Bounds on BH₃⁶⁺ (regular tetrahedron, R = 1.25 bohr) carried over from other molecules

Two electrons move in the continuum around fixed nuclei: B, H(1), H(2) and H(3) form a regular tetrahedron of edge R, where R = 1.25. In atomic units Ĥ = h₁ + h₂ + 1/r₁₂, with h = −∇²/2 − 5/r_B − 1/r_H(1) − 1/r_H(2) − 1/r_H(3). Energies omit the nuclear repulsion, 3·1/1.25 + 3·5/1.25 = 14.4. The point group is C3v, with B at (0, 0, 0.38), H(1) at (0.72, 0, −0.64), H(2) at (−0.36, 0.63, −0.64) and H(3) at (−0.36, −0.63, −0.64). How well do certified results for other charges and sizes bound the energy E of its lowest singlet and triplet, with no new integral?

Bounds are rounded outwards (lower ones down, upper ones up), with L/κ and its weighted sum rounded down and the cost of missing charge up. Percentages come from the printed numbers.

Let another molecule have the certified lower bound L, and fit on some of these centres when enlarged κ times. Scaling gives κT − ΣZ/r + 1/r₁₂ ≥ L/κ with its charges Z, where T is the kinetic energy. Averaging over equivalent placings shares those charges out. From a library of solved molecules of comparable charge and size, a linear program picks some, with weights w that use no more repulsion than Ĥ has (Σw ≤ 1), and leave a share t = 1 − Σwκ ≥ 0 of T. If charges totalling z are missing once w is rounded down, they and tT are bounded like a hydrogenic atom, which costs z²/t for singlets and 5z²/(8t) for triplets. Then E is at least Σ wL/κ less that cost. Each row names a molecule, its charges and the centres that it is put on, and κ is the first two centres' distance here over that in the molecule (rounded up if irrational). The linear program is run with molecules of up to two, three and then four centres, and a run is left out if it closes under a tenth of the remaining gap to the direct upper bound below.

singlets of diatomics | L | κ | Z at B | Z at H(1) | L/κ | w
LiHe³⁺ (3, 2) on B, H(1) | −8.896 | 1.25/2.5 = 0.5 | 3 | 2/3 | −17.792 | 0.1
BeLi⁵⁺ (4, 3) on B, H(1) | −18.705 | 1.25/1.25 = 1 | 4 | 1 | −18.705 | 0.2
BHe⁵⁺ (5, 2) on B, H(1) | −25.252 | 1.25/1.25 = 1 | 5 | 2/3 | −25.252 | 0.5
NC¹¹⁺ (7, 6) on B, H(1) | −56.939 | 1.25/1 = 1.25 | 7 | 2 | −45.552 | 0.2
weighted sum |  | 1 | 5 | 1 | −27.2566 | 1

No charge is missing, so E ≥ −27.2566.

singlets of up to three centres | L | κ | Z at B | Z at H(1) | L/κ | w
BHe⁵⁺ (5, 2) on B, H(1) | −25.252 | 1.25/1.25 = 1 | 5 | 2/3 | −25.252 | 0.587
NC¹¹⁺ (7, 6) on B, H(1) | −56.939 | 1.25/1 = 1.25 | 7 | 2 | −45.552 | 0.087
BeHe₂⁶⁺ (4, 2, 2) on B, H(1), H(2) | −19.072 | 1.25/1.5 = 5/6 | 4 | 4/3 | −22.887 | 0.325
weighted sum |  | 11599/12000 | 4.844 | 749/750 | −26.2243 | 0.999

With z = 0.156 + 3·1/750 and t = 401/12000, E ≥ −26.2243 − 0.7661 = −26.9904. From above, the library's best singlet trial function for this shape, that of LiH₃⁴⁺ (3, 1, 1, 1) on B, H(1), H(2), H(3), with κ = 0.5, has T ≤ 7.226, 1/r₁₂ ≤ 1.556 and Σ1/r ≥ 5.347 at B and 0.811 at H(1)/H(2)/H(3), so E ≤ 7.226/0.5² + (1.556 − 5·5.347 − 3·0.811)/0.5 ≤ −26.320.

triplets of diatomics | L | κ | Z at B | Z at H(1) | L/κ | w
BeLi⁵⁺ (4, 3) on B, H(1) | −17.246 | 1.25/1.25 = 1 | 4 | 1 | −17.246 | 1/3
BHe⁵⁺ (5, 2) on B, H(1) | −19.284 | 1.25/1.25 = 1 | 5 | 2/3 | −19.284 | 1/3
CBe⁸⁺ (6, 4) on B, H(1) | −33.279 | 1.25/1.25 = 1 | 6 | 4/3 | −33.279 | 1/3
weighted sum |  | 1 | 5 | 1 | −23.2697 | 1

No charge is missing, so E ≥ −23.2697.

triplets of up to three centres | L | κ | Z at B | Z at H(1) | L/κ | w
LiH₂³⁺ (3, 1, 1) on B, H(1), H(2) | −7.147 | 1.25/2.5 = 0.5 | 3 | 2/3 | −14.294 | 1/18
BeHe₂⁶⁺ (4, 2, 2) on B, H(1), H(2) | −16.367 | 1.25/1.5 = 5/6 | 4 | 4/3 | −19.641 | 1/3
BHe₂⁷⁺ (5, 2, 2) on B, H(1), H(2) | −21.718 | 1.25/1.5 = 5/6 | 5 | 4/3 | −26.062 | 1/6
CH₂⁶⁺ (6, 1, 1) on B, H(1), H(2) | −26.119 | 1.25/1 = 1.25 | 6 | 2/3 | −20.896 | 4/9
weighted sum |  | 1 | 5 | 1 | −20.9719 | 1

No charge is missing, so E ≥ −20.9719.

triplets of up to four centres | L | κ | Z at B | Z at H(1) | L/κ | w
HeH₃³⁺ (2, 1, 1, 1) on B, H(1), H(2), H(3) | −4.665 | 1.25/3 = 5/12 | 2 | 1 | −11.196 | 1
weighted sum |  | 5/12 | 2 | 1 | −11.1960 | 1

With z = 3 and t = 7/12, E ≥ −11.1960 − 9.6429 = −20.8389. From above, the library's best triplet trial function for this shape, that of BeH₃⁵⁺ (4, 1, 1, 1) on B, H(1), H(2), H(3), with κ = 1, has T ≤ 10.403, 1/r₁₂ ≤ 0.862 and Σ1/r ≥ 5.015 at B and 2.009 at H(1)/H(2)/H(3), so E ≤ 10.403 + (0.862 − 5·5.015 − 3·2.009) ≤ −19.837.

Solving this system directly shows the losses. In brackets is each bound's distance from the direct upper bound, relative to the ionization energy (the ion's ground energy, from a separate trial function, less this level's upper bound: −14.909 + 26.856 = 11.947 for ¹A₁, −14.909 + 20.386 = 5.477 for ³A₁):

spin | direct enclosure | direct, without electron repulsion | carried lower bounds | carried upper bound
singlet | [−26.8568955, −26.8568776] | −29.824 (25%) | −27.2566 (3.3%), −26.9904 (1.1%) | −26.320 (4.5%)
triplet | [−20.387507, −20.386836] | −21.401 (19%) | −23.2697 (53%), −20.9719 (11%), −20.8389 (8.3%) | −19.837 (10%)

The carried bounds alone put the triplet at least 5.4811 above the singlet.